Weighted cluster bounds for the spinless t–V model on the checkerboard lattice at n = 1/2

Spinless fermions move on an infinite two-dimensional lattice with sites A and B in each cell. Each cell's bonds, with the far end's cell offset in brackets, are of two types:
  α (sides): A–B, A–B(1,0), B–A(0,1), A–B(1,−1), with t = 1, V = 2
  β (diagonals): A–A(1,0), B–B(0,1), with t = 0.25, V = 0.5
Each site has six bonds.

  H = Σ_bonds [−t T_ij + V q_i q_j],

with T_ij = c†_i c_j + h.c. and q_i = n_i − ½. There are n = 1/2 fermions per site, or 1 per cell, and e is the ground-state energy per site. How well do clusters of 2 to 14 sites bound e from below?

Bounds are rounded outwards (lower ones down, upper ones up), and a tiny safety margin can shift even round values. Unless stated otherwise, gaps and percentages come from the printed numbers.

Single bonds. First write H as a sum of two-site operators h.
  α, 4 per cell: h = −T_12 + 2 q_1 q_2. With N = 0 to 2 fermions the lowest levels are 0.5, −1.5 and 0.5.
  β, 2 per cell: h = −0.25 T_12 + 0.5 q_1 q_2. The levels are 0.125, −0.375 and 0.125.
The minima add, so e ≥ [4 × (−1.5) + 2 × (−0.375)]/2 = −3.3750.

Upper bounds come from trial states. Uncorrelated sites, filled at random, have energy 0. A Hartree–Fock state (densities that differ by up to 0.80 on equivalent sites) gives e ≤ −1.2062. Separate strips holding 13/15 of the bonds, in matrix-product states of bond dimension 50, give e ≤ −1.1744. A gap is the distance from a lower bound to −1.2062, relative to the energy 1.2062 gained over the uncorrelated sites.

Anderson's clusters. Averaging a ground state over the lattice's symmetries keeps its energy and gives equivalent terms equal means. All sites are equivalent. So if a cluster operator h has the same total coefficient, for each type of term, as one cell of H − μ Σ q_i, then 2e = ⟨h⟩, which is at least the lowest level λ of h over all sectors of particle number. Each bound has its own best μ, and a cluster's means refer to a mixture of the lowest states of h with the right density. The table gives the lower bound on e when each total is shared equally, and when the shares are optimized. Sites are named by position, so B10 is site B of cell (1,0).
row | sites | shape | bonds | largest sector | equal weights | optimized | gap | seconds
(a) | A01 B10 A11 | triangle | 2α 1β | 3 | −1.9681 | −1.9631 | 63% | <0.1
(b) | A01 B10 A11 B11 | complete graph | 4α 2β | 6 | −1.5681 | −1.5681 | 30% | <0.1
(c) | A01 B01 B10 A11 B11 | four triangles, one dangling site | 5α 2β | 10 | −1.5845 | −1.4895 | 23% | <0.1
(d) | A01 B01 A02 B10 A11 B11 | four triangles, 4-ring | 7α 2β | 20 | −1.5671 | −1.4360 | 19% | 0.2
(e) | A01 A02 B10 A11 B11 A12 | five triangles | 6α 3β | 20 | −1.4922 | −1.3753 | 14% | 0.2
(f) | A01 A02 B10 A11 B11 A12 B12 | eight triangles | 8α 4β | 35 | −1.4790 | −1.3574 | 13% | 0.1
(g) | A01 B01 A02 B10 A11 B11 A12 B12 | eight triangles, 4-ring | 10α 4β | 70 | −1.4577 | −1.3323 | 10% | 0.3
(h) | A01 B01 A02 B10 A11 B11 A12 B12 B21 | eight triangles, two 4-rings | 12α 4β | 126 | −1.4025 | −1.3033 | 8.1% | 0.3
(i) | A01 B01 A02 B02 B10 A11 B11 A12 B12 | nine triangles, 4-ring | 11α 5β | 126 | −1.4515 | −1.3188 | 9.3% | 1
(j) | A01 A02 B10 A11 B11 A12 B12 B20 A21 B21 | twelve triangles, 4-ring | 13α 6β | 252 | −1.4259 | −1.3043 | 8.1% | 1
(k) | A01 B01 A02 A10 B10 A11 B11 A12 B12 B20 A21 B21 | twelve triangles, three 4-rings | 17α 6β | 924 | −1.3863 | −1.2813 | 6.2% | 2
(l) | A01 A02 B10 A11 B11 A12 B12 B20 A21 B21 A22 B22 | 16 triangles, 4-ring | 16α 8β | 924 | −1.4038 | −1.2699 | 5.3% | 1
(m) | A01 B01 A02 B02 A03 B10 A11 B11 A12 B12 A13 B13 B21 B22 | 14 triangles, four 4-rings | 20α 8β | 3432 | −1.3547 | −1.2524 | 3.8% | 5
(n) | A01 B01 A02 B02 B10 A11 B11 A12 B12 B20 A21 B21 A22 B22 | 17 triangles, two 4-rings | 19α 9β | 3432 | −1.3735 | −1.2561 | 4.1% | 24
With equal weights (c), (j) and (l) each lose to some smaller cluster. Optimized, (g) with 8 sites beats every equal-weight row.

Number the sites as listed, from 1. Row (a) has bonds α 12 23, β 13. Its optimized weights, at μ = 1, round to
  h = −4(T_12 + T_23)/2 − 0.5 T_13 + 8(q_1 q_2 + q_2 q_3)/2 + q_1 q_3 − (q_1 + q_3)/2 − q_2.
With 0, 1, 2, … fermions the lowest levels are about 3.25, −3.926, −3.926, 1.25. The proved minimum gives e ≥ −3.9262/2 = −1.9631.

Row (d) has bonds α 12 14 16 23 36 45 56, β 15 46. Its optimized weights, at μ = 0.12, round to
  h = −0.9(T_12 + T_36)/2 − 0.92(T_14 + T_56)/2 − 1.09 T_16 − 0.54 T_23 − 0.55 T_45 − 0.5(T_15 + T_46)/2 + 2.8(q_1 q_2 + q_3 q_6)/2 + 3.83(q_1 q_4 + q_5 q_6)/2 + 2.45 q_1 q_6 − 1.06 q_2 q_3 − 0.02 q_4 q_5 + (q_1 q_5 + q_4 q_6)/2 − 0.25(q_1 + q_6)/2 + 0.25(q_2 + q_3)/2 − 0.24(q_4 + q_5)/2.
The levels are about 2.37, −2.21, −2.873, −2.872, −2.63, −2.05, 2.13. The proved minimum gives e ≥ −2.8728/2 = −1.4364. A separate certificate, not shown, has less rounded coefficients, and its own minimum over all particle numbers gives −1.4360.

Row (e) has bonds α 13 15 25 34 45 56, β 14 26 35. Its optimized weights, at μ = 0.26, round to
  h = −0.36(T_13 + T_34)/2 − 2.41(T_15 + T_45)/2 − 1.23(T_25 + T_56)/2 − 0.23 T_14 + 0.1 T_26 − 0.37 T_35 + 0.56(q_1 q_3 + q_3 q_4)/2 + 1.51(q_1 q_5 + q_4 q_5)/2 + 5.93(q_2 q_5 + q_5 q_6)/2 + 0.21 q_1 q_4 + 1.67 q_2 q_6 − 0.88 q_3 q_5 − 0.51(q_1 + q_4)/2 + 0.25(q_2 + q_6)/2 − 0.13 q_3 − 0.13 q_5.
The levels are about 2.51, −2.09, −2.750, −2.752, −2.751, −2.31, 1.99. The proved minimum gives e ≥ −2.7519/2 ≥ −1.3760. A separate certificate with less rounded coefficients gives −1.3753.

Row (h) has bonds α 12 14 16 23 36 38 45 56 59 67 78 79, β 15 37 46 68. In its certificate, at μ = 0.08, h is the sum over rows of the coefficient times the average of the operators.
operators | equal share | mean at equal shares (uncertified) | optimized coefficient, rounded
T_ij on α bonds, total −4:
  T_12, T_23, T_59, T_79 | 1/3 | 0.46 | −0.82
  T_14, T_38, T_45, T_78 | 1/3 | 0.49 | −0.72
  T_16, T_36, T_56, T_67 | 1/3 | 0.28 | −2.46
T_ij on β bonds, total −0.5:
  T_15, T_37 | 1/2 | 0.03 | −0.19
  T_46, T_68 | 1/2 | 0.01 | −0.31
q_i q_j on α bonds, total 8:
  q_1 q_2, q_2 q_3, q_5 q_9, q_7 q_9 | 1/3 | −0.17 | 0.02
  q_1 q_4, q_3 q_8, q_4 q_5, q_7 q_8 | 1/3 | −0.17 | 0.37
  q_1 q_6, q_3 q_6, q_5 q_6, q_6 q_7 | 1/3 | −0.14 | 7.61
q_i q_j on β bonds, total 1:
  q_1 q_5, q_3 q_7 | 1/2 | 0.09 | 0.61
  q_4 q_6, q_6 q_8 | 1/2 | 0.12 | 0.39
q_i, total −0.16:
  q_1, q_3, q_5, q_7 | 4/9 | 0.001 | −0.07
  q_2, q_9 | 2/9 | 0.01 | 0.06
  q_4, q_8 | 2/9 | −0.01 | −0.05
  q_6 | 1/9 | 0.01 | −0.1
The levels are about 2.33, −2.25, −2.44, −2.581, −2.607, −2.607, −2.51, −2.38, −2.19, 2.17. The proved minimum gives e ≥ −2.6072/2 = −1.3036. A separate certificate with less rounded coefficients gives −1.3033. Equal weights let ⟨T_14⟩ exceed ⟨T_16⟩ by 0.21, and the optimum brings both to about 0.38.

Reweighting (h) gains 0.0992, or 51% of its gap at equal weights. By the unrounded bounds of separate runs, reweighting only q_i q_j gives 43% of that gain, only T_ij gives 33% and only q_i gives under 1%. Reweighting all but q_i q_j gives 34%, all but T_ij gives 46% and all but q_i gives 98%.

The gap 0.0971 of (h) splits among the terms of H by the difference of their uncertified means:
term | coefficient per site | mean in the bound | in the best trial state | part of the gap
T_ij on α bonds | −2 | 0.3758 | 0.2836 | 0.184
T_ij on β bonds | −0.25 | 0.0304 | 0.0080 | 0.006
q_i q_j on α bonds | 4 | −0.1496 | −0.1789 | −0.117
q_i q_j on β bonds | 0.5 | 0.1091 | 0.1572 | 0.024

Result: −1.2524 ≤ e ≤ −1.2062, a gap of 3.8%. The lower bound comes from row (m), by a separate certificate that is not shown.